Freezing one spin at a time: a lower bound for a 12-site piece of the triangular lattice in the attractive Hubbard model

The sites, with one orbital each, lie on a triangular grid:

 1   2       3
   4   5   6   7   8
         9  10  11
              12

The 20 nearest-neighbour bonds are 1–2, 4–5–6–7–8, 9–10–11–12, 1–4, 2–4, 2–5, 3–6, 3–7, 5–9, 6–9, 6–10, 7–10, 7–11, 8–11 and 10–12. The Hamiltonian is H = −t Σ hᵢⱼ + Σ εᵢnᵢ + U Σ nᵢ↑nᵢ↓, where hᵢⱼ = Σσ (c†ᵢσ cⱼσ + h.c.) hops along a bond. Here t = 1 and U = −4, so energies are in units of t. The site energy εᵢ is 1 on site 6, and 0 elsewhere.

We bound E₀, the lowest energy of this finite lattice model with 10 electrons, from below using only 12×12 matrices.

Bounds are rounded outwards (lower ones down, upper ones up), unless marked “about”. Gaps and percentages come from the printed numbers.

The one-electron levels are −3.657, −2.660, −1.437, −1.028, −0.220, 0.363, 1 (twice), 1.485, 1.602, 2.038 and 2.515, so 10 free electrons close a shell below a gap of 0.583. Minimizing the one-body part and the interaction separately gives about −38.00. From above, the best determinant found gives −27.924 and a Lanczos vector of spin 0 over 627,264 determinants gives E₀ ≤ −29.505, a correlation energy of 1.581.

Every multiplet has a state with five electrons of each spin. Write H = H↑ + H↓, where H↑ has the up spins' one-body terms and half of the interaction. The down electrons don't move in H↑ (a Falicov–Kimball model), so its minimum is found by freezing them on five sites, lowering those by 2, and filling the lowest five levels. H↓ has the same minimum. There are 792 patterns, in 582 symmetry classes, and all were bounded in interval arithmetic in 0.02 s. These are the lowest eight and the highest two. A bond is cut if just one of its ends holds a frozen electron.

frozen on | equivalent patterns | bonds cut | moving electrons there | energy ≥
{1, 3, 5, 8, 10} | 1 | 15 | 3.76 | −15.2866
{2, 3, 8, 9, 12} | 2 | 12 | 3.65 | −15.2288
{1, 3, 5, 8, 12} | 1 | 12 | 3.63 | −15.1248
{2, 3, 8, 9, 10} | 2 | 13 | 3.66 | −15.1206
{1, 3, 8, 9, 12} | 1 | 11 | 3.58 | −15.0907
{1, 3, 5, 10, 11} | 1 | 15 | 3.73 | −15.0822
{2, 3, 5, 8, 10} | 2 | 14 | 3.68 | −15.0816
{2, 3, 7, 9, 12} | 2 | 13 | 3.68 | −15.0787
{2, 4, 5, 6, 9} | 1 | 6 | 3.28 | −13.6369
{1, 2, 4, 5, 6} | 1 | 5 | not unique | −13.5191

With {1, 3, 5, 8, 10} frozen, the filled levels are −4.576, −3.656, −2.573, −2.412 and −2.069, and the next is −0.435. No pattern cuts more than its 15 bonds. Before rounding, the filled levels add up to the table's first energy, so E₀ ≥ 2×(−15.2866) = −30.5732. That closes 87% of the distance from −38.00 to the upper bound and leaves 68% of the correlation energy.

Nothing yet makes the frozen and the moving electrons share one density, as the two spins do at Sᶻ = 0 in any multiplet. Adding Σ wᵢ(nᵢ↑ − nᵢ↓) to H↑ and subtracting it from H↓ leaves H unchanged, and keeps the halves mirror images. A moving electron now pays wᵢ and a frozen one −wᵢ. The table gives mean densities per spin and site for the pattern above, each rounded on its own, and tuned values of w, with w₁ = 0.

equivalent sites | frozen | moving | trial state | w
1 | 1 | 0.75 | 0.30 | 0
2, 4 | 0 | 0.18 | 0.32 | 0.32
3 | 1 | 0.83 | 0.72 | −0.23
5 | 1 | 0.72 | 0.38 | 0.19
6 | 0 | 0.16 | 0.18 | 0.63
7 | 0 | 0.22 | 0.35 | 0.18
8 | 1 | 0.80 | 0.68 | −0.11
9 | 0 | 0.17 | 0.52 | −0.01
10 | 1 | 0.66 | 0.37 | 0.03
11 | 0 | 0.20 | 0.32 | 0.29
12 | 0 | 0.12 | 0.52 | −0.07

lowest patterns now | bonds cut | filled levels' sum ≥ | Σw over the pattern | energy ≥
{1, 3, 5, 8, 10} | 15 | −15.1281 | −0.12 | −15.0081
{2, 3, 8, 9, 11} | 12 | −14.7476 | 0.26 | −15.0076
{2, 7, 8, 9, 12} | 13 | −14.6967 | 0.31 | −15.0067
{2, 3, 7, 9, 12} | 13 | −14.8160 | 0.19 | −15.0060
{2, 3, 9, 11, 12} | 12 | −14.7049 | 0.3 | −15.0049
{1, 5, 7, 10, 11} | 14 | −14.3143 | 0.69 | −15.0043

So E₀ ≥ 2×(−15.0081) = −30.0162, and the gap shrinks by 52%, to 32% of the correlation energy. For other U and electron numbers N the same steps give:

U | N | a lowest pattern at w = 0 | bonds cut | E₀ ≥ | with tuned w | E₀ ≤ (determinant)
0.5 | 10 | {1, 2, 4, 6, 11} | 11 | −17.192 | −16.991 | −16.917
2 | 10 | {1, 2, 5, 6, 10} | 11 | −15.081 | −14.629 | −13.708
4 | 10 | {1, 2, 5, 6, 11} | 12 | −13.052 | −12.509 | −10.125
8 | 10 | {1, 2, 6, 11, 12} | 12 | −10.754 | −10.146 | −7.010
16 | 10 | {2, 3, 6, 8, 11} | 12 | −9.087 | −8.251 | −4.927
−4 | 4 | {5, 7} | 9 | −15.629 | −15.246 | −14.331
−4 | 6 | {2, 9, 11} | 10 | −21.119 | −20.802 | −19.157
−4 | 8 | {2, 3, 9, 11} | 12 | −26.174 | −25.821 | −23.791
−4 | 12 | {1, 3, 5, 8, 10, 12} | 15 | −34.325 | −33.428 | −31.663
−4 | 14 | {1, 3, 5, 8, 9, 10, 12} | 14 | −37.267 | −36.424 | −34.805
−4 | 16 | {1, 2, 3, 4, 8, 9, 10, 12} | 12 | −39.854 | −39.109 | −37.724